Elementary eigenfunctions of AlH¹³⁺ at E = −2

An electron in ℝ³ has H = −½Δ − 13/r_A − 1/r_B in atomic units, with A and B fixed R apart. In ξ = (r_A+r_B)/R and η = (r_B−r_A)/R, some eigenfunctions are an exponential times a polynomial. At which distances does that happen for axial angular momentum 2 and energy −2? Which levels are these, and what bounds follow at other R?

Bounds are rounded outwards (lower ones down, upper ones up). Slacks come from the printed bounds.

Put p = R and ψ = (x+iy)²f(ξ)g(η), with AB along z. Then 2r_Ar_B(H + 2) acts on fg as X + Y, where
X = −(ξ²−1)∂² − 6ξ∂ + p²(ξ²−1) − 14pξ and Y = −(1−η²)∂² + 6η∂ + p²(1−η²) − 12pη,
the last coefficients being R times the charges' sum 14 and difference 12. A solution needs Xf = αf and Yg = −αg. With s = ξ − 1, X acts as follows on the powers of s that multiply e^(−ps):
1 → −8p − 8ps,
s → −6 + (−4p − 6)s − 6ps²,
s² → −16s − 14s² − 4ps³,
s³ → −30s² + (4p − 24)s³ − 2ps⁴,
s⁴ → −48s³ + (8p − 36)s⁴.
So it keeps polynomials of degree 4. In w = −η − 1, −Y has the same form, and keeps those of degree 3:
1 → −6p − 6pw,
w → −6 + (−2p − 6)w − 4pw²,
w² → −16w + (2p − 14)w² − 2pw³,
w³ → −30w² + (6p − 24)w³.

The leading minors of α minus the first tridiagonal matrix are
α + 8p,
α² + 12pα + 6α + 32p²,
α³ + 12pα² + 20α² + 32p²α + 72pα + 84α − 320p²,
α⁴ + 8pα³ + 44α³ − 16p²α² + 160pα² + 564α² − 128p³α − 1280p²α + 672pα + 2016α − 2560p³ − 7680p²,
α⁵ + 80α⁴ − 80p²α³ + 2148α³ − 4288p²α² + 22320α² + 1024p⁴α − 66048p²α + 72576α + 20480p⁴ − 276480p².
The leading minors of α minus the second tridiagonal matrix are
α + 6p,
α² + 8pα + 6α + 12p²,
α³ + 6pα² + 20α² − 4p²α + 36pα + 84α − 24p³ − 216p²,
α⁴ + 44α³ − 40p²α² + 564α² − 1008p²α + 2016α + 144p⁴ − 5184p².
Eliminating α, the two determinants share a root, for p ≠ 0, exactly when 22325625p¹⁰ − 18322200p⁸ − 1267490484p⁶ − 6837382240p⁴ + 5860206144p² + 28700904960 = 0. That has 2 positive roots. The zeros of f on ξ > 1 and of g on |η| < 1 then say which level it is, by Sturm's theorem, and it is named after its united-atom limit.

p ≈ 1.446, R₀ in [1.4461, 1.4462], α ≈ −15.76: f ≈ (ξ+0.67)(ξ+0.09)(ξ−2.76)(ξ−5.00)e^(−pξ) has 2 nodes and g ≈ (η+3.53)(η−0.03)(η−0.65)e^(pη) has 2 nodes, so this is 7gδ.
p ≈ 3.099, R₀ in [3.0991, 3.0992], α ≈ −32.02: f ≈ (ξ+0.83)(ξ+0.53)(ξ+0.06)(ξ−2.06)e^(−pξ) has one node and g ≈ (η+0.02)(η−0.49)(η−0.82)e^(pη) has 3 nodes, so this is 7hδ.

By the virial theorem the product RE falls along a level as R grows. So (−2)R₀/R is a lower bound at every R < R₀, and an upper bound at every R > R₀. Here it is beside enclosures from long Laguerre and Legendre series with proved tails, the slack being its distance from their nearer end:
level | R | bound | enclosure | slack/(−E)
7gδ | 1.4 | E ≥ −2.066 | [−2.001, −2.000] | 3.2%
7gδ | 1.5 | E ≤ −1.928 | [−2.000, −1.999] | 3.6%
7hδ | 3 | E ≥ −2.067 | [−2.003, −2.002] | 3.2%
7hδ | 3.3 | E ≤ −1.878 | [−1.995, −1.994] | 5.8%